Raising a lower bound with T1 and T2 operators, a few at a time: 4 electrons in 5 orbitals of Be₂ at 2.35 Å

Be₂, with its nuclei 2.35 Å apart along z. We keep 4 electrons in 5 localized ROHF/cc-pVTZ orbitals of the triplet, and freeze the other 4. Filled in the mean field: 1 = σ(Be1–Be2). Half filled: 2 = sp(Be1), 3 = sp(Be2). Empty: 4 = p(Be1), 5 = σ*(Be1–Be2).

Let a_p and b_p remove an up and a down electron from orbital p, and E_pq = a_p†a_q + b_p†b_q. Then H = Σ h_pq E_pq + ½ Σ (pq|rs) (E_pq E_rs − δ_qr E_ps) is defined by these rounded integrals, with h_pq = h_qp and (pq|rs) = (qp|rs) = (rs|pq). Any others are set to zero. That can drop small repulsion integrals, apart from their mean field, which we add to h. With that and the rounding, this H is only a model of the active space. Energies are in millihartree.
h11 = −1246, h22 = −917, h33 = −917, h44 = −911, h55 = −821, h12 = 37, h13 = 37, h23 = 25, h25 = −65, h35 = 65
(11|11) = 388, (11|22) = 252, (11|33) = 252, (11|44) = 296, (11|55) = 371, (22|22) = 388, (22|33) = 151, (22|44) = 327, (22|55) = 267, (33|33) = 388, (33|44) = 168, (33|55) = 267, (44|44) = 372, (44|55) = 298, (55|55) = 378
(12|12) = 25, (13|13) = 25, (14|14) = 35, (15|15) = 67, (24|24) = 41, (25|25) = 25, (34|34) = 5, (35|35) = 25, (45|45) = 22
(11|12) = −39, (11|13) = −39, (11|23) = 4, (11|25) = 27, (11|35) = −27, (22|12) = 34, (22|13) = −32, (22|15) = 33, (22|25) = −42, (22|35) = −32, (33|12) = −32, (33|13) = 34, (33|15) = −33, (33|25) = 32, (33|35) = 42, (44|12) = 20, (44|13) = −43, (44|15) = 56, (44|23) = −2, (44|25) = −11, (44|35) = −40, (55|12) = −31, (55|13) = −31, (55|23) = 3, (55|25) = 22, (55|35) = −22
(12|15) = 21, (12|23) = −2, (12|25) = −18, (12|35) = −4, (13|15) = −21, (13|23) = −2, (13|25) = 4, (13|35) = 18, (14|24) = 25, (14|34) = −12, (14|45) = 25, (15|25) = −20, (15|35) = −20, (24|34) = −7, (24|45) = 13, (25|35) = 6, (34|45) = −9

E₀ is the lowest energy of this finite-basis H for 4 electrons with total spin 1. ⟨H⟩ is linear in the moments γ_pq = ⟨E_pq⟩ and Γ(pq|rs) = ⟨E_pq E_rs⟩ − δ_qr γ_ps, the spin-free one- and two-electron reduced density matrices (RDMs). As H is real, we can take the state to be real, with γ_pq = γ_qp and Γ(pq|rs) = Γ(rs|pq) = Γ(qp|sr). Minimizing ⟨H⟩ over all values of the moments that meet a chosen set of necessary conditions is a semidefinite program, and gives a lower bound (the variational 2-RDM method, or bootstrap).

Our operators are the excitations E_pq, the triplet excitations M_pq = √6 b_p†a_q, the singlet pairs S_pq = b_q a_p + b_p a_q, the triplet pairs T_pq = √6 a_q a_p, the hole pairs S† and T†, and c_p = √2 a_p and c†. The square roots only clear fractions. Averaging a state over all directions of its spin leaves γ and Γ unchanged, so we always do so, for trial states too. Then γ and Γ determine the averages of our operators' products, through ⟨a_p†a_q⟩ = γ_pq/2, ⟨a_p†b_r†b_s a_q⟩ = [2Γ(pq|rs) + Γ(ps|rq)]/6 and ⟨a_p†a_r†a_s a_q⟩ = [Γ(pq|rs) − Γ(ps|rq)]/6, and the same with a and b exchanged.

The N-representability conditions that we impose are:
- Sum rules, two for the number of electrons and one for the total spin: Σ γ_pp = 4, Σ_r Γ(pq|rr) = 3γ_pq and Σ Γ(pq|qp) = −4.
- The square O†O has ⟨O†O⟩ ≥ 0 for every real combination O of the operators in a chosen basis, so that their moment matrix ⟨A†B⟩ is positive semidefinite. It has a block for each type of operator, and the constant 1 counts as type E. Complete blocks give the P (S, T), Q (S†, T†) and G (E, M) conditions.

For a cubic operator O, the three-body terms cancel in the anticommutator {O†, O} = O†O + OO†, which we take as its square. So ⟨{O†, O}⟩ ≥ 0 is one more condition on the same moments (Erdahl). Cubic operators in the basis get blocks of their own, with entries ⟨{A†, B}⟩. The blocks Ec and Ma hold the products E_pq c_r (spin 1/2) and M_pq a_r (spin 3/2), and if complete they give the T2 condition. Sc and Ta hold S_pq c_r (spin 1/2) and T_pq a_r (spin 3/2), and give T1. Not all are independent, as S_pq c_r + S_qr c_p + S_rp c_q = 0.

This H is small enough to diagonalize, so we do that first. To make a trial state, we take the main kets of the exact lowest state, and optimize and round their amplitudes. This trial state, which we don't normalize, gives an upper bound. In its kets, pq creates the singlet pair a_p†b_q† + a_q†b_p†, pp creates a_p†b_p†, and a lone p creates a_p†.
ψ = 200|11 2 3⟩ + 17|44 1 3⟩ − 16|55 2 3⟩ − 12|44 2 3⟩ + 10|23 1 5⟩ − 7|22 1 3⟩ − 7|22 3 5⟩ − 7|33 2 5⟩ + 6|55 1 2⟩ − 6|55 1 3⟩ − 4|33 1 5⟩ + 4|44 1 2⟩ − 3|11 3 5⟩ − 3|22 1 5⟩ + 3|44 3 5⟩ − 2|25 1 3⟩
Its energy is U ≈ −2843.548, and its correlation energy, counted from its first ket, is 14.5. The orbitals hold 1.96, 0.99, 1.00, 0.02 and 0.03 electrons. By the gap we mean U minus the lower bound, and by a gain or loss a rise or fall of the lower bound. We also use E₀ to judge our progress and decide when to stop.

We start with every linear and quadratic operator in the basis. The bound is then −2847.58.

At each step we look for single operators or small groups that would rule out the current minimizer, and shortlist them, mainly by cheap estimates that use ψ. We try each candidate by solving again, and keep the one that raises the bound most per operator. Those that we show or work through are picked afterwards: the winner, and a sample that favours large gains and violations. Choices are made before rounding, and ties or very near ties are broken arbitrarily. Gains, losses and computed bounds follow from the rounded gaps, so a very small gain or loss shows as zero. Moments, matrix entries, weights and other diagnostics are each rounded from unrounded values, so they can disagree in the last digits, or show as zero when small. Numbers are computed in floating point unless they are called proved. Proved bounds are rounded outwards, and the windows between them come from the printed numbers, as do percentages. By the minimizer we mean the optimal moments, taken near their analytic centre if they aren't unique.

The dual solution is a certificate: it writes ⟨H⟩ as the bound plus nonnegative terms, such as weighted squares. A term's slack is its value in ψ, so the slacks add up to the gap and show where the bound, or ψ, falls short. In a tight certificate, an operator's square can therefore have a large weight only if the operator nearly annihilates ψ. A certificate's split into squares isn't unique, so squares that we quote in different places can come from different splits.

Step 1. The gap is 4.03. We try 29 candidates, and show 5.
Terms with most slack, taking at most one from each block: the square of E22 + 0.6 E12 − 0.56 E25 − 0.9 + … with weight 110 has 0.8; the square of S44 + 0.18 S55 + 0.18 S25 + 0.18 S22 + … with weight 54 has 0.5.
The off-diagonal moments that lower the minimizer's energy most, relative to ψ, are Γ(11|12) = 0.07 (0.03 in ψ; coefficient −78 in ⟨H⟩, counting every term with this moment), Γ(14|14) = −0.18 (−0.12 in ψ; coefficient 35 in ⟨H⟩), Γ(12|33) = 0.063 (0.036 in ψ; coefficient −64 in ⟨H⟩) and γ25 = 0.036 (0.023 in ψ; coefficient −130 in ⟨H⟩).
Gains from some candidates: E31c4, E32c4, E34c1 and E35c4 → 0.24; S13c4, S23c4 and S34c1 → 0.27; S13c4, S23c4, S34c1 and S35c4 → 0.45; S13c4 and S34c1 → 0.10; S34c1 → 0.07.
A larger group can help where its members can't. So when progress is slow, we may also add many of a block's operators at once, and repeatedly drop those that the certificate needs least. Of the groups along the way that are small enough for one step (never over 14) and keep over 15% of the gain that the pruning starts with, we take the one that gains most per operator. Blocks that are hardly violated or lack fewer than four operators are left out. A dash means that the operators added gain too little to be worth pruning, or that pruning left no such group. In block Ec the pruning starts from only 64 of the missing operators.
block | lowest eigenvalue if complete | missing operators | gain from all | group left by pruning | its gain | per operator
Ec | −0.069 | 125 | 3.51 | E43c4, E44c3 | 0.35 | 0.18
Ma | −0.034 | 50 | 0.52 | M11a5, M12a5, M13a5, M21a2, M21a5, M22a5, M31a3, M31a5, M33a5, M41a4, M51a3, M51a5, M52a5, M53a5 | 0.45 | 0.032
Sc | −0.070 | 50 | 2.42 | S13c4, S22c4, S23c4, S24c1, S34c1, S35c4, S45c1 | 0.76 | 0.11
We keep E43c4 and E44c3.

In tables, O combines the new operators, and perhaps some already in the basis, so that its square has a negative average at the minimizer.

Steps 2 and 3, showing only what we keep:
step | gap | add | O | ⟨{O†, O}⟩ | in ψ | gain
2 | 3.68 | S24c1, S45c1 | S45c1 + 0.6 S24c1 | −0.024 | 0.010 | 0.25
3 | 3.43 | S22c4 | S22c4 − S24c1 | −0.015 | 0.021 | 0.08

If a square averages to −v at the minimizer, forcing it up to zero should raise the bound by about kv²/2, where k is its stiffness. A new operator often gains more than that, since it allows other squares too. One extra solve gives the stiffness of every square: 1/k = gᵀ(∇²Φ)⁻¹g, where g is the gradient of that average with respect to the independent moments, and Φ = −μ Σ log det is the interior-point solver's barrier, summed over the blocks and scalar inequalities, at the central path's point with μ = gap/200.

Step 4. The gap is 3.35. We try 56 candidates, and show 9.
add | lowest eigenvector of the enlarged matrix | eigenvalue −v | eigenvector's square in ψ | k | kv²/2 | gain
E11c3, E13c1, E13c2 | 0.9 E13c1 + 0.4 E11c3 + 0.04 E13c2 − 0.04 E43c4 + … | −0.0063 | 0.013 | 440 | 0.01 | 0.01
E11c3, E13c1, E23c1 | 0.8 E13c1 + 0.4 E23c1 + 0.4 E11c3 − 0.06 E43c4 + … | −0.014 | 0.015 | 710 | 0.07 | 0.08
M11a5, M12a5, M21a2, M21a5, M31a3 | 0.8 M11a5 + 0.5 M21a5 + 0.06 M21a2 − 0.06 M31a3 + … | −0.013 | 0.033 | 200 | 0.02 | 0.01
S11c4, S13c4, S25c4, S35c4, S55c4 | 0.6 S11c4 − 0.6 S13c4 + 0.5 S22c4 − 0.2 S45c1 + … | −0.039 | 0.010 | 230 | 0.17 | 0.38
S11c4, S25c4, S55c4 | 0.7 S22c4 + 0.7 S11c4 − 0.3 S45c1 + 0.09 S25c4 + … | −0.021 | 0.012 | 150 | 0.03 | 0.09
S11c5, S13c2, S23c5, S33c5 | 0.8 S23c5 − 0.4 S33c5 + 0.4 S11c5 − 0.1 S13c2 | −0.018 | 0.029 | 350 | 0.06 | 0.05
S12c4 | 0.7 S22c4 + 0.6 S12c4 − 0.2 S45c1 − 0.09 S24c1 | −0.0088 | 0.0020 | 610 | 0.02 | 0.04
S34c1 | 0.8 S45c1 − 0.4 S34c1 + 0.4 S24c1 − 0.2 S22c4 | −0.0062 | 0.0051 | 600 | 0.01 | 0.02
S45c2 | S45c1 + 0.3 S24c1 − 0.2 S22c4 + 0.05 S45c2 | −0.0029 | 0.0091 | 4400 | 0.02 | 0.04
We keep S11c4, S13c4, S25c4, S35c4 and S55c4. To see why S11c4 and S55c4 go together, note that (S11c4)†|55 2 3⟩ = (S55c4)†|11 2 3⟩. These kets have amplitudes −16 and 200 in ψ, so they cancel in the adjoint of S11c4 + 0.08 S55c4. Its square averages to 0.019 in ψ, against 0.069 for S11c4 alone. The new certificate has S55c4 in the square of S45c1 + 0.77 S13c4 − 0.63 S11c4 − 0.07 S55c4 + …, with weight 12.

Step 5. The gap is 2.973. We try 36 candidates, and show 9.
Slack in each block or other part of the certificate, leaving out any that rounds to zero: E 1.27, M 0.44, S 0.60, S† 0.16, T 0.14, Sc 0.36.
Off the diagonal, the energy is lowered most by Γ(11|12) = 0.062 (0.035 in ψ; coefficient −78 in ⟨H⟩), Γ(14|14) = −0.16 (−0.12 in ψ; coefficient 35 in ⟨H⟩) and Γ(12|33) = 0.059 (0.036 in ψ; coefficient −64 in ⟨H⟩).
The minimizer has Γ(34|43) = −0.022 (−0.011 in ψ; coefficient 5 in ⟨H⟩) and Γ(44|44) = 0.035 (0.022 in ψ). For A = E43c4, B = E44c3 and C = E13c3,
⟨{A†, A}⟩ = 2γ44 + Γ(33|44) + 2Γ(34|43) − Γ(44|44) = 0.03872
⟨{A†, B}⟩ = −γ44 − Γ(44|44) = −0.07743, ⟨{B†, B}⟩ = 2γ44 + 2Γ(44|44) = 0.1549
⟨{A†, C}⟩ = −Γ(13|44) − Γ(14|43) = −0.0081, ⟨{B†, C}⟩ = Γ(13|44) = 0.0104, ⟨{C†, C}⟩ = γ11 − Γ(11|33) + Γ(33|33) = 0.012
So O = A + 0.5B + 0.2C has ⟨{O†, O}⟩ = −0.00067, against 0.00017 in ψ.
Adding E13c3 would give the enlarged matrix the lowest eigenvalue −0.00055, whose eigenvector's square has stiffness 12000, which suggests a gain of 0.002. It gains 0.006.
Other candidates:
add | eigenvector | −v | in ψ | k | kv²/2 | gain
E23c3 | 0.9 E43c4 + 0.4 E44c3 + 0.3 E23c3 | −0.00074 | 0.00029 | 11000 | 0.003 | 0.008
E53c3 | 0.7 E43c4 + 0.5 E53c3 + 0.4 E44c3 | −0.0032 | 0.0010 | 4000 | 0.020 | 0.026
S12c4 | 0.7 S12c4 + 0.5 S13c4 + 0.4 S22c4 − 0.4 S11c4 + … | −0.023 | 0.0076 | 800 | 0.21 | 0.213
S14c2 | 0.5 S14c2 − 0.5 S13c4 + 0.4 S24c1 + 0.4 S11c4 + … | −0.016 | 0.0050 | 1600 | 0.20 | 0.213
S14c5 | 0.7 S45c1 + 0.6 S14c5 − 0.3 S11c4 − 0.2 S22c4 + … | −0.0048 | 0.0056 | 3300 | 0.038 | 0.060
S23c4 | 0.7 S23c4 + 0.6 S13c4 − 0.4 S22c4 − 0.1 S24c1 + … | −0.026 | 0.0051 | 670 | 0.23 | 0.164
S33c4 | 0.7 S13c4 − 0.5 S24c1 + 0.4 S33c4 + 0.3 S22c4 + … | −0.0024 | 0.0067 | 1800 | 0.005 | 0.012
S34c1 | 0.7 S45c1 − 0.5 S34c1 − 0.4 S11c4 + 0.4 S13c4 + … | −0.0084 | 0.013 | 1700 | 0.060 | 0.086
We keep S12c4, which takes three electrons from σ(Be1–Be2), sp(Be1) and p(Be1). Note that (S12c4)†|23 1 5⟩ = (S25c4)†|11 2 3⟩ and (S12c4)†|25 1 3⟩ = −(S25c4)†|11 2 3⟩. In ψ, |23 1 5⟩, |25 1 3⟩ and |11 2 3⟩ have amplitudes 10, −2 and 200, so they cancel in the adjoint of S12c4 − 0.06 S25c4. Its square averages to 0.016 in ψ, against 0.024 for S12c4 alone. The new certificate has S12c4 in the square of S12c4 + 0.84 S13c4 − 0.66 S11c4 − 0.12 S25c4 + …, with weight 6.4, and its cross terms with S12c4 supply −34 of the coefficient −78 of Γ(11|12) in ⟨H⟩.

Step 6. The gap is 2.760. We try 29 candidates, and show 8.
The minimizer has γ44 = 0.039 (0.022 in ψ) and Γ(11|35) = −0.014 (−0.001 in ψ; coefficient −54 in ⟨H⟩). For A = S15c4, B = S13c4, C = S25c4 and D = S35c4,
⟨{A†, A}⟩ = 4 − 2γ11 − 2γ44 − 2γ55 + Γ(11|44) + 2Γ(11|55) + 2Γ(15|51) + Γ(44|55) = 0.0057
⟨{A†, B}⟩ = −2γ35 + 2Γ(11|35) + 2Γ(13|51) + Γ(35|44) = −0.0094, ⟨{B†, B}⟩ = 4 − 2γ11 − 2γ33 − 2γ44 + 2Γ(11|33) + Γ(11|44) + 2Γ(13|31) + Γ(33|44) = 0.026
⟨{A†, C}⟩ = −2γ12 + Γ(12|44) + 2Γ(12|55) + 2Γ(15|52) = −0.114, ⟨{B†, C}⟩ = 2Γ(12|35) + 2Γ(15|32) = 0.00, ⟨{C†, C}⟩ = 4 − 2γ22 − 2γ44 − 2γ55 + Γ(22|44) + 2Γ(22|55) + 2Γ(25|52) + Γ(44|55) = 1.93
⟨{A†, D}⟩ = −2γ13 + Γ(13|44) + 2Γ(13|55) + 2Γ(15|53) = −0.018, ⟨{B†, D}⟩ = −2γ15 + 2Γ(13|35) + 2Γ(15|33) + Γ(15|44) = −0.15, ⟨{C†, D}⟩ = −2γ23 + Γ(23|44) + 2Γ(23|55) + 2Γ(25|53) = 0.01, ⟨{D†, D}⟩ = 4 − 2γ33 − 2γ44 − 2γ55 + Γ(33|44) + 2Γ(33|55) + 2Γ(35|53) + Γ(44|55) = 1.93
So O = A + 0.5B + 0.06C + 0.05D has ⟨{O†, O}⟩ = −0.0083, against 0.016 in ψ.
Adding S15c4 would give eigenvalue −0.0092 and stiffness 860, so we expect 0.036. It gains 0.042.
Other candidates:
add | eigenvector | −v | in ψ | k | kv²/2 | gain
E23c3 | 0.8 E43c4 + 0.4 E44c3 + 0.3 E23c3 | −0.0015 | 0.00054 | 10000 | 0.011 | 0.021
E42c4 | 0.9 E43c4 + 0.4 E44c3 − 0.2 E42c4 | −0.0019 | 0.0010 | 6800 | 0.012 | 0.022
S11c5, S44c5 | S11c5 + 0.08 S44c5 | −0.013 | 0.014 | 370 | 0.031 | 0.033
S23c4 | 0.7 S13c4 + 0.6 S23c4 − 0.4 S22c4 + 0.07 S35c4 + … | −0.024 | 0.0053 | 720 | 0.21 | 0.158
S24c5 | 0.9 S45c1 + 0.3 S24c1 − 0.3 S22c4 − 0.03 S24c5 + … | −0.0012 | 0.0067 | 15000 | 0.011 | 0.030
S33c4 | 0.6 S12c4 + 0.5 S13c4 + 0.4 S33c4 + 0.3 S22c4 + … | −0.0050 | 0.0044 | 930 | 0.012 | 0.028
S34c1 | 0.7 S45c1 − 0.4 S11c4 + 0.4 S24c1 − 0.3 S34c1 + … | −0.0023 | 0.0046 | 6100 | 0.016 | 0.019
We keep S23c4, which takes three electrons from sp(Be1), sp(Be2) and p(Be1). The new certificate has S23c4 in the square of S23c4 + 0.94 S13c4 − 0.79 S22c4 + 0.24 S45c1 + …, with weight 4.2, and its cross terms with S23c4 supply 27 of the coefficient 50 of γ23 in ⟨H⟩.

Step 7. The gap is 2.602. We try 41 candidates, and show 6.
Terms with most slack: the square of E22 + 0.74 E44 − 0.64 E25 − 1.45 + … with weight 88 has 0.5; the square of M15 + 0.13 M11 − 0.1 M35 − 0.09 M51 + … with weight 72 has 0.41.
Gains from some candidates: E41c4 → 0.016; S14c3 → 0.041; S14c5 → 0.060; S15c4 → 0.060; S33c4 → 0.050; S34c1 → 0.041.
We again add many operators at once and prune them. In block Ec the pruning starts from only 64 of the missing operators.
block | lowest eigenvalue if complete | missing operators | gain from all | group left by pruning | its gain | per operator
Ec | −0.034 | 123 | 2.101 | E11c1, E12c3, E13c2, E14c4, E21c1, E21c5, E22c1, E22c5, E25c5, E33c1, E33c5, E44c1, E44c5, E51c5 | 0.172 | 0.012
Ma | −0.012 | 50 | 0.267 | M11a2, M11a3, M11a5, M12a5, M13a5, M22a5, M31a3, M31a5, M33a5, M51a2, M51a5, M52a5, M53a5 | 0.199 | 0.015
Sc | −0.040 | 40 | 1.132 | S11c3, S11c5, S12c5, S13c5, S23c5, S33c1, S33c4, S33c5, S34c1, S44c5, S55c2, S55c3 | 0.594 | 0.050
We keep S14c5, which takes three electrons from σ(Be1–Be2), p(Be1) and σ*(Be1–Be2).

Step 8. The gap is 2.542. We try 41 candidates, and show 9.
The minimizer has Γ(34|43) = −0.024 (−0.011 in ψ; coefficient 5 in ⟨H⟩) and Γ(44|44) = 0.030 (0.022 in ψ). For A = E43c4, B = E44c3 and C = E23c3,
⟨{A†, A}⟩ = 2γ44 + Γ(33|44) + 2Γ(34|43) − Γ(44|44) = 0.03450
⟨{A†, B}⟩ = −γ44 − Γ(44|44) = −0.06900, ⟨{B†, B}⟩ = 2γ44 + 2Γ(44|44) = 0.1380
⟨{A†, C}⟩ = −Γ(23|44) − Γ(24|43) = 0.0030, ⟨{B†, C}⟩ = Γ(23|44) = −0.0119, ⟨{C†, C}⟩ = γ22 − Γ(22|33) + Γ(33|33) = 0.011
So O = A + 0.5B + 0.3C has ⟨{O†, O}⟩ = −0.00078, against 0.00033 in ψ.
Adding E23c3 would give eigenvalue −0.00062 and stiffness 14000, so we expect 0.003. It gains 0.008.
Other candidates:
add | eigenvector | −v | in ψ | k | kv²/2 | gain
E41c4, E44c1 | 0.8 E43c4 − 0.4 E41c4 + 0.4 E44c3 − 0.2 E44c1 | −0.0040 | 0.00001 | 3500 | 0.028 | 0.047
S11c5, S12c5, S13c5 | 0.6 S13c5 − 0.6 S12c5 + 0.5 S11c5 | −0.00034 | 0.012 | 460 | <0.001 | 0.000
S11c5, S23c5, S44c5 | 0.9 S11c5 + 0.3 S23c5 + 0.07 S44c5 | −0.020 | 0.014 | 740 | 0.15 | 0.144
S14c3 | 0.6 S13c4 + 0.5 S45c1 − 0.4 S11c4 + 0.3 S14c3 + … | −0.0032 | 0.0043 | 8100 | 0.041 | 0.054
S24c5 | 0.6 S45c1 + 0.4 S24c1 − 0.4 S22c4 − 0.04 S24c5 + … | −0.0011 | 0.0086 | 11000 | 0.007 | 0.023
S33c4 | 0.6 S12c4 + 0.5 S33c4 + 0.3 S22c4 − 0.3 S23c4 + … | −0.010 | 0.0091 | 310 | 0.016 | 0.053
S34c1 | 0.5 S45c1 − 0.5 S11c4 − 0.4 S34c1 + 0.4 S13c4 + … | −0.0048 | 0.0082 | 2800 | 0.032 | 0.054
S45c2 | 0.6 S45c1 + 0.4 S24c1 − 0.4 S22c4 + 0.04 S45c2 + … | −0.0011 | 0.0086 | 11000 | 0.007 | 0.023
We keep S14c3, which takes three electrons from σ(Be1–Be2), sp(Be2) and p(Be1). Since S14c3 takes an electron from the nearly empty p(Be1), and its adjoint puts an electron into the nearly full σ(Be1–Be2), both nearly annihilate ψ, and its square averages to only 0.032 there. The new certificate has S14c3 in the square of S45c1 + 0.82 S13c4 − 0.53 S11c4 + 0.24 S14c3 + …, with weight 15, and its cross terms with S14c3 supply −7.3 of the coefficient −18 of Γ(34|45) in ⟨H⟩.

Step 9. The gap is 2.488. We try 34 candidates, and show 8.
(a) The minimizer has γ23 = −0.019 (−0.004 in ψ; coefficient 50 in ⟨H⟩) and γ44 = 0.039 (0.022 in ψ). For A = S12c4, B = S22c4, C = S33c4 and D = S23c4,
⟨{A†, A}⟩ = 4 − 2γ11 − 2γ22 − 2γ44 + 2Γ(11|22) + Γ(11|44) + 2Γ(12|21) + Γ(22|44) = 0.029
⟨{A†, B}⟩ = −4γ12 + 4Γ(12|22) + 2Γ(12|44) = −0.0198, ⟨{B†, B}⟩ = 8 − 8γ22 − 4γ44 + 4Γ(22|22) + 4Γ(22|44) = 0.029
⟨{A†, C}⟩ = 4Γ(13|23) = −0.0214, ⟨{B†, C}⟩ = 4Γ(23|23) = 0.0100, ⟨{C†, C}⟩ = 8 − 8γ33 − 4γ44 + 4Γ(33|33) + 4Γ(33|44) = 0.027
⟨{A†, D}⟩ = −2γ13 + 2Γ(12|23) + 2Γ(13|22) + Γ(13|44) = −0.0084, ⟨{B†, D}⟩ = −4γ23 + 4Γ(22|23) + 2Γ(23|44) = 0.0299, ⟨{C†, D}⟩ = −4γ23 + 4Γ(23|33) + 2Γ(23|44) = 0.0251, ⟨{D†, D}⟩ = 4 − 2γ22 − 2γ33 − 2γ44 + 2Γ(22|33) + Γ(22|44) + 2Γ(23|32) + Γ(33|44) = 0.052
So O = A + B + C − 0.8D has ⟨{O†, O}⟩ = −0.019, against 0.015 in ψ.
Adding S33c4 would give eigenvalue −0.010 and stiffness 330, so we expect 0.017. It gains 0.057.
(b) The minimizer has Γ(11|11) = 1.930 (1.941 in ψ) and γ55 = 0.031 (0.025 in ψ). For A = S11c5, B = S23c5 and C = S44c5,
⟨{A†, A}⟩ = 8 − 8γ11 − 4γ55 + 4Γ(11|11) + 4Γ(11|55) = 0.033
⟨{A†, B}⟩ = 4Γ(12|13) = −0.033, ⟨{B†, B}⟩ = 4 − 2γ22 − 2γ33 − 2γ55 + 2Γ(22|33) + Γ(22|55) + 2Γ(23|32) + Γ(33|55) = 0.08
⟨{A†, C}⟩ = 4Γ(14|14) = −0.57, ⟨{B†, C}⟩ = 4Γ(24|34) = 0.01, ⟨{C†, C}⟩ = 8 − 8γ44 − 4γ55 + 4Γ(44|44) + 4Γ(44|55) = 7.73
So O = A + 0.3B + 0.07C has ⟨{O†, O}⟩ = −0.021, against 0.015 in ψ.
Adding S11c5, S23c5 and S44c5 would give eigenvalue −0.020 and stiffness 760, so we expect 0.15. They gain 0.143, though none of them helps alone.
Gains from other candidates: E23c3 → 0.011; E42c4 → 0.012; S11c5, S12c5 and S13c5 → 0.001; S11c5 and S44c5 → 0.017; S24c5 → 0.023; S45c2 → 0.023.
We keep S33c4, which takes three electrons from sp(Be2) and p(Be1). The new certificate has S33c4 in the square of S22c4 + 0.96 S12c4 − 0.8 S45c1 − 0.56 S23c4 + 0.4 S33c4 + …, with weight 5.9, and its cross terms with S33c4 supply 11 of the coefficient 50 of γ23 in ⟨H⟩.

Step 10. The gap is 2.431. We try 31 candidates, and show 8.
(a) The minimizer has Γ(34|43) = −0.021 (−0.011 in ψ; coefficient 5 in ⟨H⟩) and Γ(44|44) = 0.028 (0.022 in ψ). For A = E43c4, B = E44c3, C = E41c4 and D = E44c1,
⟨{A†, A}⟩ = 2γ44 + Γ(33|44) + 2Γ(34|43) − Γ(44|44) = 0.0324
⟨{A†, B}⟩ = −γ44 − Γ(44|44) = −0.0649, ⟨{B†, B}⟩ = 2γ44 + 2Γ(44|44) = 0.1298
⟨{A†, C}⟩ = Γ(13|44) + 2Γ(14|43) = 0.0042, ⟨{B†, C}⟩ = 0, ⟨{C†, C}⟩ = 2γ44 + Γ(11|44) + 2Γ(14|41) − Γ(44|44) = 0.0410
⟨{A†, D}⟩ = 0, ⟨{B†, D}⟩ = 0, ⟨{C†, D}⟩ = −γ44 − Γ(44|44) = −0.0649, ⟨{D†, D}⟩ = 2γ44 + 2Γ(44|44) = 0.130
So O = A + 0.5B − 0.4C − 0.2D has ⟨{O†, O}⟩ = −0.0020, against 0 in ψ.
Adding E41c4 and E44c1 would give eigenvalue −0.0014 and stiffness 5400, so we expect 0.005. They gain 0.013, and separately they gain 0.005 and 0.000.
(b) The minimizer has Γ(11|11) = 1.931 (1.941 in ψ) and γ55 = 0.031 (0.025 in ψ). For A = S11c5, B = S23c5 and C = S44c5,
⟨{A†, A}⟩ = 8 − 8γ11 − 4γ55 + 4Γ(11|11) + 4Γ(11|55) = 0.029
⟨{A†, B}⟩ = 4Γ(12|13) = −0.028, ⟨{B†, B}⟩ = 4 − 2γ22 − 2γ33 − 2γ55 + 2Γ(22|33) + Γ(22|55) + 2Γ(23|32) + Γ(33|55) = 0.07
⟨{A†, C}⟩ = 4Γ(14|14) = −0.57, ⟨{B†, C}⟩ = 4Γ(24|34) = 0.01, ⟨{C†, C}⟩ = 8 − 8γ44 − 4γ55 + 4Γ(44|44) + 4Γ(44|55) = 7.74
So O = A + 0.3B + 0.07C has ⟨{O†, O}⟩ = −0.023, against 0.015 in ψ.
Adding S11c5, S23c5 and S44c5 would give eigenvalue −0.021 and stiffness 770, so we expect 0.17. They gain 0.163, though none of them helps alone.
Gains from other candidates: E42c4 → 0.007; S11c5, S12c5 and S13c5 → 0.001; S11c5 and S44c5 → 0.038; S12c3, S23c5 and S33c5 → 0.001; S24c5 → 0.020; S45c2 → 0.020.
We keep S11c5, S23c5 and S44c5. Note that (S11c5)†|44 2 3⟩ = (S44c5)†|11 2 3⟩. These kets have amplitudes −12 and 200 in ψ, so they cancel in the adjoint of S11c5 + 0.06 S44c5. Its square averages to 0.011 in ψ, against 0.039 for S11c5 alone. The new certificate has S44c5 in the square of S11c5 + 0.32 S23c5 + 0.07 S44c5, with weight 11, and its cross terms with S44c5 supply 6.3 of the coefficient 35 of Γ(14|14) in ⟨H⟩.

Step 11. The gap is 2.268. We try 54 candidates.
As a check, we then solve for each operator not yet in block Sc, with these gains: S11c2 → 0.003; S11c3 → 0.001; S12c3 → 0.038; S12c5 → 0.024; S13c2 → 0.039; S13c5 → 0.001; S14c2 → 0.000; S15c2 → 0.001; S15c3 → 0.007; S15c4 → 0.000; S22c1 → 0.006; S22c3 → 0.000; S22c5 → 0.001; S23c1 → 0.000; S24c3 → 0.002; S24c5 → 0.027; S25c1 → 0.031; S25c3 → 0.000; S33c1 → 0.009; S33c2 → 0.015; S33c5 → 0.000; S34c1 → 0.000; S34c2 → 0.002; S34c5 → 0.001; S35c1 → 0.016; S35c2 → 0.000; S44c1 → 0.006; S44c2 → 0.000; S44c3 → 0.000; S45c2 → 0.027; S45c3 → 0.001; S55c1 → 0.032; S55c2 → 0.064; S55c3 → 0.048.
The best of these is also the best of our candidates. We keep S55c2, which takes three electrons from sp(Be1) and σ*(Be1–Be2). The new certificate has S55c2 in the square of S11c5 + 0.31 S23c5 + 0.07 S44c5 − 0.03 S55c2, with weight 13.

Step 12. The gap is 2.204. We try 55 candidates, and show 8.
Slack by part: E 0.63, M 0.37, S 0.47, S† 0.07, T 0.16, Sc 0.50.
Off the diagonal, the energy is lowered most by Γ(11|12) = 0.051 (0.035 in ψ; coefficient −78 in ⟨H⟩), Γ(15|15) = −0.173 (−0.155 in ψ; coefficient 67 in ⟨H⟩) and γ25 = 0.031 (0.023 in ψ; coefficient −130 in ⟨H⟩).
add | eigenvector | −v | in ψ | k | kv²/2 | gain
E11c3, E13c1 | 0.9 E43c4 + 0.4 E44c3 − 0.2 E13c1 − 0.1 E11c3 | −0.00063 | 0.00064 | 12000 | 0.002 | 0.009
S12c3 | 0.9 S11c5 + 0.4 S23c5 + 0.07 S12c3 + 0.06 S44c5 + … | −0.0033 | 0.010 | 4700 | 0.026 | 0.037
S12c5, S13c5, S22c5 | 0.7 S12c5 − 0.6 S13c5 + 0.2 S23c5 + 0.2 S11c5 + … | −0.010 | 0.0071 | 470 | 0.024 | 0.036
S12c5, S13c5, S55c3 | 0.6 S13c5 − 0.6 S12c5 − 0.5 S11c5 − 0.2 S23c5 + … | −0.012 | 0.0093 | 410 | 0.030 | 0.091
S33c2 | 0.9 S11c5 + 0.3 S23c5 + 0.3 S33c2 + 0.06 S44c5 + … | −0.0014 | 0.0088 | 4900 | 0.005 | 0.013
S44c1 | S11c5 + 0.3 S23c5 + 0.06 S44c5 − 0.06 S44c1 + … | −0.00055 | 0.0087 | 15000 | 0.002 | 0.008
S55c1 | 0.9 S11c5 + 0.3 S23c5 + 0.1 S55c1 + 0.06 S44c5 + … | −0.0010 | 0.0082 | 9800 | 0.005 | 0.011
S55c3 | S11c5 + 0.3 S23c5 + 0.07 S44c5 + 0.03 S55c3 + … | −0.0044 | 0.0047 | 6000 | 0.058 | 0.055
We keep S55c3, which takes three electrons from sp(Be2) and σ*(Be1–Be2). The new certificate has S55c3 in the square of S11c5 + 0.29 S23c5 + 0.07 S44c5 + 0.03 S55c3 + …, with weight 14.

Step 13. The gap is 2.149. We try 54 candidates, and show 6.
Gains from some candidates: E11c3 and E13c1 → 0.009; S12c3 → 0.031; S12c5 and S13c5 → 0.036; S12c5 and S15c3 → 0.022; S24c5 → 0.034; S45c2 → 0.034.
We again add many operators at once and prune them. In block Ec the pruning starts from only 64 of the missing operators.
block | lowest eigenvalue if complete | missing operators | gain from all | group left by pruning | its gain | per operator
Ec | −0.025 | 123 | 1.657 | E11c3, E11c5, E13c1, E13c5, E15c1, E21c1, E21c3, E23c1, E23c5, E25c1, E25c5, E53c5, E55c1, E55c3 | 0.203 | 0.015
Ma | −0.0093 | 50 | 0.192 | M11a2, M11a3, M11a5, M12a5, M13a5, M22a5, M31a3, M33a5, M41a4, M51a2, M51a3, M51a5, M52a5, M53a5 | 0.156 | 0.011
Sc | −0.027 | 32 | 0.679 | S11c3, S12c5, S13c5, S33c1, S33c5 | 0.207 | 0.041
We keep S11c3, S12c5, S13c5, S33c1 and S33c5.

Step 14. The gap is 1.942. We try 46 candidates, and show 7.
Terms with most slack: the square of E22 + 0.76 E44 − 0.58 E25 − 1.84 + … with weight 99 has 0.30; the square of M15 + 0.17 M11 − 0.12 M44 − 0.09 M51 + … with weight 78 has 0.30; the square of S12c4 + 0.66 S14c5 + 0.54 S13c4 + 0.46 S22c4 + … with weight 13 has 0.18.
Gains from some candidates: E41c4 and E44c1 → 0.025; S11c2 and S25c1 → 0.052; S12c3 → 0.045; S12c3, S23c1 and S25c3 → 0.057; S13c2 → 0.043; S24c5 → 0.041; S45c2 → 0.041.
We again add many operators at once and prune them. In block Ec the pruning starts from only 64 of the missing operators.
block | lowest eigenvalue if complete | missing operators | gain from all | group left by pruning | its gain | per operator
Ec | −0.024 | 123 | 1.460 | – | – | –
Ma | −0.0063 | 50 | 0.094 | – | – | –
Sc | −0.021 | 27 | 0.472 | S22c5, S33c2 | 0.077 | 0.039
We keep S12c3, which takes three electrons from σ(Be1–Be2), sp(Be1) and sp(Be2).

Step 15. The gap is 1.897. We try 44 candidates, and show 10.
(a) The minimizer has Γ(12|33) = 0.051 (0.036 in ψ; coefficient −64 in ⟨H⟩) and Γ(11|33) = 1.944 (1.957 in ψ). For A = S33c1, B = S33c2, C = S33c5 and D = S55c3,
⟨{A†, A}⟩ = 8 − 4γ11 − 8γ33 + 4Γ(11|33) + 4Γ(33|33) = 0.0131
⟨{A†, B}⟩ = −4γ12 + 4Γ(12|33) = 0.00262, ⟨{B†, B}⟩ = 8 − 4γ22 − 8γ33 + 4Γ(22|33) + 4Γ(33|33) = 0.0124
⟨{A†, C}⟩ = −4γ15 + 4Γ(15|33) = 0.01480, ⟨{B†, C}⟩ = −4γ25 + 4Γ(25|33) = −0.0116, ⟨{C†, C}⟩ = 8 − 8γ33 − 4γ55 + 4Γ(33|33) + 4Γ(33|55) = 0.0390
⟨{A†, D}⟩ = −4Γ(15|35) = −0.132, ⟨{B†, D}⟩ = −4Γ(25|35) = −0.014, ⟨{C†, D}⟩ = 4γ35 − 4Γ(33|35) − 4Γ(35|55) = −0.008, ⟨{D†, D}⟩ = 8 − 4γ33 − 8γ55 + 4Γ(33|55) + 4Γ(55|55) = 3.97
So O = A − 0.7B − 0.6C + 0.03D has ⟨{O†, O}⟩ = −0.0014, against 0.0069 in ψ.
Adding S33c2 would give eigenvalue −0.0035 and stiffness 1900, so we expect 0.012. It gains 0.044.
(b) The minimizer has Γ(34|43) = −0.021 (−0.011 in ψ; coefficient 5 in ⟨H⟩) and Γ(44|44) = 0.027 (0.022 in ψ). For A = E43c4, B = E44c3 and C = E41c4,
⟨{A†, A}⟩ = 2γ44 + Γ(33|44) + 2Γ(34|43) − Γ(44|44) = 0.03045
⟨{A†, B}⟩ = −γ44 − Γ(44|44) = −0.06090, ⟨{B†, B}⟩ = 2γ44 + 2Γ(44|44) = 0.1218
⟨{A†, C}⟩ = Γ(13|44) + 2Γ(14|43) = 0.0042, ⟨{B†, C}⟩ = 0, ⟨{C†, C}⟩ = 2γ44 + Γ(11|44) + 2Γ(14|41) − Γ(44|44) = 0.035
So O = A + 0.5B − 0.1C has ⟨{O†, O}⟩ = −0.00049, against 0.00022 in ψ.
Adding E41c4 would give eigenvalue −0.00041 and stiffness 15000, so we expect 0.001. It gains 0.005.
Gains from other candidates: S11c2 → 0.028; S11c2, S22c1 and S25c1 → 0.082; S11c2 and S25c1 → 0.047; S13c2 → 0.001; S15c3 → 0.015; S24c5 → 0.038; S44c3 → 0.016; S45c2 → 0.038.
We keep S33c2, which takes three electrons from sp(Be1) and sp(Be2).

Step 16. The gap is 1.853. We try 41 candidates, and show 7.
add | eigenvector | −v | in ψ | k | kv²/2 | gain
E41c4 | 0.9 E43c4 + 0.4 E44c3 − 0.1 E41c4 | −0.00033 | 0.00020 | 17000 | 0.001 | 0.004
S11c2 | 0.7 S12c5 + 0.5 S11c5 − 0.4 S13c5 − 0.04 S11c2 + … | −0.0045 | 0.0074 | 1200 | 0.012 | 0.032
S11c2, S22c1, S25c1 | 0.5 S12c5 − 0.5 S25c1 + 0.4 S33c1 + 0.4 S11c5 + … | −0.012 | 0.014 | 810 | 0.058 | 0.096
S13c2 | 0.7 S12c5 − 0.5 S13c5 − 0.3 S11c5 − 0.2 S13c2 + … | −0.00088 | 0.012 | 2500 | 0.001 | 0.008
S22c5 | 0.6 S12c5 − 0.5 S13c5 + 0.3 S23c5 − 0.2 S22c5 + … | −0.0053 | 0.0016 | 1000 | 0.014 | 0.043
S44c1 | 0.7 S11c5 + 0.5 S12c5 − 0.4 S13c5 − 0.08 S44c1 + … | −0.00087 | 0.0046 | 4100 | 0.002 | 0.010
S45c2 | 0.6 S14c5 − 0.5 S45c1 − 0.3 S24c1 − 0.04 S45c2 + … | −0.0018 | 0.0086 | 8300 | 0.013 | 0.030
We keep S22c5, which takes three electrons from sp(Be1) and σ*(Be1–Be2).

At step 2 we also tried adding many operators at once and pruning them, but got no better small group. With 28 operators added, the bound is −2845.358 and the gap is 1.810. We stop here to keep the program small.

To judge what completing one block would gain, we can add up kv²/2 over the negative eigenvectors that it would have at the last minimizer:
block | lowest eigenvalue | Σ kv²/2 | gain
Ec | −0.024 | 2.3 | 1.350
Ma | −0.0062 | 0.075 | 0.108
Sc | −0.019 | 0.17 | 0.340
Ta | 0.017 | 0 | 0.000
Completing every cubic block would leave a gap of 0.396.

The sum-of-squares certificate for the conditions that we chose, rounded to rational numbers and verified in exact arithmetic, proves E₀ ≥ −2845.359. These are some of its main squares:
weight | operator | slack
35 | S45c1 + 0.38 S14c5 + 0.37 S24c1 − 0.29 S22c4 + … | 0.13
18 | S11c5 + 0.27 S33c2 − 0.23 S33c1 + 0.22 S33c5 + … | 0.06
15 | S12c4 + 0.59 S13c4 − 0.45 S11c4 + 0.33 S22c4 + … | 0.17
13 | E43c4 + 0.5 E44c3 | 0
13 | S13c5 + 0.79 S33c5 − 0.68 S33c1 − 0.54 S12c5 + … | 0.07
5.3 | S13c4 + 0.82 S23c4 − 0.8 S22c4 − 0.45 S14c5 + … | 0.05
Since S13c4 takes an electron from the nearly empty p(Be1), and its adjoint puts an electron into the nearly full σ(Be1–Be2), both nearly annihilate ψ, and its square averages to only 0.022 there.

With the trial state, we have proved −2845.359 ≤ E₀ ≤ −2843.548, a window of 1.811, or 12% of ψ's correlation energy. Our earlier diagonalization gave E₀ ≈ −2843.610, so the lower bound is off by 1.749 and the upper by 0.062.